An electron around a charged core in a spherical shell with a Robin wall: local-energy bounds

In effective atomic units, H = −½∇² − 13.5/r⁴ + 1/r acts in the 3D continuum region 3 < r < 6, with ψ = 0 at r = 3 and ∂ψ/∂r = −0.25ψ at r = 6. The core's polarizability is 27. Bound E, the lowest level with ℓ = 1, from both sides. Levels are counted within that sector.

Bounds, including intermediate ones, are rounded outwards (lower ones down, upper ones up). Gaps and shortfalls come from the printed numbers.

Since −13.5/r⁴ + 1/r ≥ 5/32, and the lowest level without it is at least 0.2042, E ≥ 0.3604.

Put r = 3 + 3x and write the radial function as f(x)/r. On 0 < x < 1,
  Hf = [−(1 + 4x + 6x² + 4x³ + x⁴)f″ + (5 + 22x + 20x² + 6x³)f]/(18 + 72x + 108x² + 72x³ + 18x⁴).
The boundary conditions are f(0) = 0 and f′(1) = −(1/4)f(1). If f > 0 inside, E lies between the extremes of the local energy e = Hf/f (Barta). For e to stay finite, f needs f″(0) = 0.

Degree 3 allows:
  f = x(13 − 5x²) = 13x − 5x³,
  f′ = 13 − 15x²,
  f″ = −30x,
  (18 + 72x + 108x² + 72x³ + 18x⁴)·Hf = 95x + 406x² + 415x³ + 88x⁴ − 70x⁵ − 30x⁶,
  e = (95 + 406x + 415x² + 88x³ − 70x⁴ − 30x⁵)/(234 + 936x + 1314x² + 576x³ − 306x⁴ − 360x⁵ − 90x⁶).
Expand both polynomials in x^j(1 − x)^(6 − j):
j | numerator | denominator | ratio
0 | 95 | 234 | 0.4060
1 | 976 | 2340 | 0.4171
2 | 3870 | 9504 | 0.4072
3 | 7708 | 19872 | 0.3879
4 | 8169 | 22176 | 0.3684
5 | 4354 | 12096 | 0.3600
6 | 904 | 2304 | 0.3924
The denominators are positive, so f has no other zero and e is a weighted mean of the ratios. Rows 5 and 1, rounded outwards, prove 0.3599 ≤ E ≤ 0.4171. Subdivision sharpens that to 0.3724 ≤ E ≤ 0.4100, with e least near x = 0.72.

Degree 9 does better:
  f = x(102 − 31x² + 15x³ − 75x⁴ + 100x⁵ − 72x⁶ + 31x⁷ − 6x⁸) = 102x − 31x³ + 15x⁴ − 75x⁵ + 100x⁶ − 72x⁷ + 31x⁸ − 6x⁹,
  f′ = 102 − 93x² + 60x³ − 375x⁴ + 600x⁵ − 504x⁶ + 248x⁷ − 54x⁸,
  f″ = −186x + 180x² − 1500x³ + 3000x⁴ − 3024x⁵ + 1736x⁶ − 432x⁷,
  (18 + 72x + 108x² + 72x³ + 18x⁴)·Hf = 696x + 2808x² + 3781x³ + 2669x⁴ − 1175x⁵ − 2856x⁶ + 1562x⁷ + 529x⁸ − 1516x⁹ + 48x¹⁰ + 498x¹¹ − 36x¹²,
  e = (696 + 2808x + 3781x² + 2669x³ − 1175x⁴ − 2856x⁵ + 1562x⁶ + 529x⁷ − 1516x⁸ + 48x⁹ + 498x¹⁰ − 36x¹¹)/(1836 + 7344x + 10458x² + 5382x³ − 1782x⁴ − 4212x⁵ − 1674x⁶ + 1044x⁷ + 198x⁸ − 468x⁹ + 288x¹⁰ + 126x¹¹ − 108x¹²).
Expand both polynomials in x^j(1 − x)^(12 − j):
j | numerator | denominator | ratio
0 | 696 | 1836 | 0.37908
1 | 11160 | 29376 | 0.37990
2 | 80605 | 212418 | 0.37946
3 | 348039 | 917802 | 0.37921
4 | 1000831 | 2637846 | 0.37941
5 | 2015420 | 5307876 | 0.37970
6 | 2907276 | 7656606 | 0.37971
7 | 3021759 | 7963344 | 0.37946
8 | 2243813 | 5914800 | 0.37936
9 | 1159110 | 3052800 | 0.37969
10 | 393995 | 1036512 | 0.38012
11 | 78736 | 207360 | 0.37971
12 | 7008 | 18432 | 0.38021
Rows 0 and 12 prove 0.37908 ≤ E ≤ 0.38021.

The next level in the sector is Δ ≈ 1.12 higher. Polynomials fitted to flatten e about a numerical solution's energy, checked exactly, give:
degree | lower | upper | gap/Δ | seconds
5 | 0.369 | 0.389 | 0.018 | 0.007
7 | 0.3789 | 0.3805 | 0.0014 | 0.01
9 | 0.37969 | 0.37981 | 1.1e-4 | 0.02
11 | 0.3797520 | 0.3797576 | 5.0e-6 | 0.02
14 | 0.379754849 | 0.379754886 | 3.3e-8 | 0.03

At E ≈ 0.3798 the eigenfunction's series begins x − 0.306x³ + 0.167x⁴ − 0.872x⁵, and f/102 begins x − 0.304x³ + 0.147x⁴ − 0.735x⁵. The printed f of degree 9 has ⟨r⟩ ≈ 5.102, against 5.102 for the eigenfunction (both uncertified). Its bounds are 0.0010 Δ apart, while its mean energy is only 2.4e-8 Δ above E (from unrounded values). The comparison bound falls short of the best upper bound by 0.017 Δ (potential's minimum).

Local-energy bounds on the same level with ∂ψ/∂r = −σψ at r = 6:
σ | lower | upper
0 | 0.2879 | 0.2880
0.2 | 0.3635 | 0.3636
2 | 0.6307 | 0.6308
∞ (ψ = 0) | 0.7869 | 0.7870